Casimir bounds for a Heisenberg magnet in a field on the infinite square lattice of coupled plaquettes

Site i has spin sᵢ and spin vector Sᵢ (ħ = 1), for which its name also stands. Letters name the sites of a cell, subscripts give the cell's coordinates, and H is the sum of h over all translations. Enclose the ground-state energy per cell, e₀, for
  (a) h = a₀₀·b₀₀ + c₀₀·d₀₀ + a₀₀·c₀₀ + b₀₀·d₀₀ + 3a₁₀·b₀₀ + 3c₁₀·d₀₀ + 3a₀₁·c₀₀ + 3b₀₁·d₀₀ − 4(a₀₀ᶻ + b₀₀ᶻ + c₀₀ᶻ + d₀₀ᶻ), with all spins 1/2
  (b) h = a₀₀·b₀₀ + c₀₀·d₀₀ + a₀₀·c₀₀ + b₀₀·d₀₀ + a₁₀·b₀₀ + c₁₀·d₀₀ + a₀₁·c₀₀ + b₀₁·d₀₀ − 5(a₀₀ᶻ + b₀₀ᶻ + c₀₀ᶻ + d₀₀ᶻ), with all spins 1

(a) Giving each term its own lowest eigenvalue, e₀ ≥ −20. Larger blocks can do better, and the addition of angular momenta solves some of them. Translates of a term count as the same term.

If the spins of two groups of sites add up to p ≥ q, the scalar product of their spin vectors is at least −q(p + 1). Two groups of sites whose spins add up to p and q have, at total spin S, a scalar product of at least [S(S+1) − p(p+1) − q(q+1)]/2. When a block's field μ equals one of its allowed values of S, S(S+1)/2 − μS is least there. Allowing single bonds to take shares of the field, write h as the sum of the left sides in
  a₀₁·c₀₀ ≥ −(1/2)·(3/2) = −3/4
  2[a₀₁·c₀₀ − (c₀₀ + a₀₁)ᶻ] ≥ 2[(2 − 2·(3/4))/2 − 1] = −3/2
  2a₁₀·b₀₀ ≥ −2·(1/2)·(3/2) = −3/2
  a₁₀·b₀₀ − (b₀₀ + a₁₀)ᶻ ≥ (2 − 2·(3/4))/2 − 1 = −3/4
  a₀₀·b₀₀ ≥ −3/4
  a₀₀·c₀₀ − (a₀₀ + c₀₀)ᶻ ≥ −3/4
  3[b₀₁·d₀₀ − (d₀₀ + b₀₁)ᶻ] ≥ 3[(2 − 2·(3/4))/2 − 1] = −9/4
  b₀₀·d₀₀ ≥ −3/4
  3c₁₀·d₀₀ ≥ −3·(1/2)·(3/2) = −9/4
  c₀₀·d₀₀ − (c₀₀ + d₀₀)ᶻ ≥ −3/4
The shared terms add up: 1 + 2 = 3 for a₀₁·c₀₀; −2 − 1 − 1 = −4 for a₀₀ᶻ, c₀₀ᶻ; 2 + 1 = 3 for a₁₀·b₀₀; −1 − 3 = −4 for b₀₀ᶻ; −3 − 1 = −4 for d₀₀ᶻ. So e₀ ≥ −12.

Allowing stars (a site with some of its neighbours), write h as the sum of the left sides in
  2[a₀₁·c₀₀ − (c₀₀ + a₀₁)ᶻ] ≥ −3/2
  2[a₁₀·b₀₀ − (b₀₀ + a₁₀)ᶻ] ≥ −3/2
  2[b₀₁·d₀₀ − (d₀₀ + b₀₁)ᶻ] ≥ −3/2
  2[c₁₀·d₀₀ − (d₀₀ + c₁₀)ᶻ] ≥ −3/2
  a₁₁·(c₁₀ + b₀₁ + b₁₁ + c₁₁) ≥ −(1/2)·3 = −3/2
  d₀₀·(b₀₀ + c₀₀ + c₁₀ + b₀₁) ≥ −3/2
Here 2 + 1 = 3 for a₀₁·c₀₀, a₁₀·b₀₀, b₀₁·d₀₀, c₁₀·d₀₀; −2 − 2 = −4 for a₀₀ᶻ, c₀₀ᶻ, b₀₀ᶻ, d₀₀ᶻ. So e₀ ≥ −9.

Allowing bipartite blocks (two groups with every bond between them), write h as the sum of the left sides in
  (a₀₀ + d₀₀)·(b₀₀ + c₀₀) − (a₀₀ + b₀₀ + c₀₀ + d₀₀)ᶻ ≥ (2 − 2·2)/2 − 1 = −2
  3[(c₁₀ + b₀₁)·(d₀₀ + a₁₁) − (d₀₀ + c₁₀ + b₀₁ + a₁₁)ᶻ] ≥ 3[(2 − 2·2)/2 − 1] = −6
Here −1 − 3 = −4 for a₀₀ᶻ, d₀₀ᶻ, b₀₀ᶻ, c₀₀ᶻ. So e₀ ≥ −8.

For an upper bound, take the state, repeated in every cell, with
  c₁₀ + b₀₁ (spin 1) and d₀₀ + a₁₁ (spin 1) coupled to spin 1 up, with scalar product −1 and ⟨d₀₀ᶻ⟩ = ⟨c₁₀ᶻ⟩ = ⟨b₀₁ᶻ⟩ = ⟨a₁₁ᶻ⟩ = 1/4
In a group of sites at its largest spin p, Sᵢ acts as sᵢ/p times the group's spin, and an inner bond gives sᵢsⱼ. The moments follow from a rule: if spins p and q are coupled to total spin S with Sᶻ = S, the first has the mean z component [S(S+1) + p(p+1) − q(q+1)]/(2S + 2). A bond between separate factors of the state gives ⟨Sᵢᶻ⟩⟨Sⱼᶻ⟩. This gives ⟨h⟩ = (1/4)·(1/4) + (1/4)·(1/4) + (1/4)·(1/4) + (1/4)·(1/4) + 3·(−1/4) + 3·(−1/4) + 3·(−1/4) + 3·(−1/4) − 4 = −27/4 = −6.75.

Hence −8 ≤ e₀ ≤ −6.75, a gap of 19% of the trial energy's depth below the spectrum's mean (at 0).

(b) Term by term, e₀ ≥ −36.

Allowing single bonds to take shares of the field, write h as the sum of the left sides in
  a₀₁·c₀₀ − (c₀₀ + a₀₁)ᶻ ≥ −2
  a₁₀·b₀₀ − (b₀₀ + a₁₀)ᶻ ≥ −2
  a₀₀·b₀₀ − (a₀₀ + b₀₀)ᶻ ≥ −2
  a₀₀·c₀₀ − 2(a₀₀ + c₀₀)ᶻ ≥ (6 − 2·2)/2 − 4 = −3
  b₀₁·d₀₀ − (d₀₀ + b₀₁)ᶻ ≥ −2
  b₀₀·d₀₀ − 2(b₀₀ + d₀₀)ᶻ ≥ −3
  c₁₀·d₀₀ − (d₀₀ + c₁₀)ᶻ ≥ −2
  c₀₀·d₀₀ − (c₀₀ + d₀₀)ᶻ ≥ −2
Here −1 − 1 − 1 − 1·2 = −5 for a₀₀ᶻ, b₀₀ᶻ; −1 − 1·2 − 1 − 1 = −5 for c₀₀ᶻ, d₀₀ᶻ. So e₀ ≥ −18. Allowing stars gains nothing.

Allowing bipartite blocks, write h as the sum of the left sides in
  (b₀₀ + c₁₀)·(d₀₀ + a₁₀) − 3(b₀₀ + d₀₀ + a₁₀ + c₁₀)ᶻ ≥ (12 − 2·6)/2 − 9 = −9
  (c₀₀ + b₀₁)·(d₀₀ + a₀₁) − 2(c₀₀ + d₀₀ + a₀₁ + b₀₁)ᶻ ≥ (6 − 2·6)/2 − 4 = −7
Here −1·3 − 1·2 = −5 for b₀₀ᶻ, c₀₀ᶻ, d₀₀ᶻ, a₀₀ᶻ. So e₀ ≥ −16.

For an upper bound, take coherent spins in a plane that contains the field, with sites a to d at 300°, 60°, 60°, 300° from the field in every cell. Each bond gives its coupling times sᵢsⱼ times a cosine, and each site its field term with sᵢ times a cosine. Leaving out any zeros, ⟨h⟩ = −1/2 − 1/2 − 1/2 − 1/2 − 1/2 − 1/2 − 1/2 − 1/2 − 5·(1/2) − 5·(1/2) − 5·(1/2) − 5·(1/2) = −14.

Hence −16 ≤ e₀ ≤ −14, a gap of 14% of the trial energy's depth below the spectrum's mean (at 0).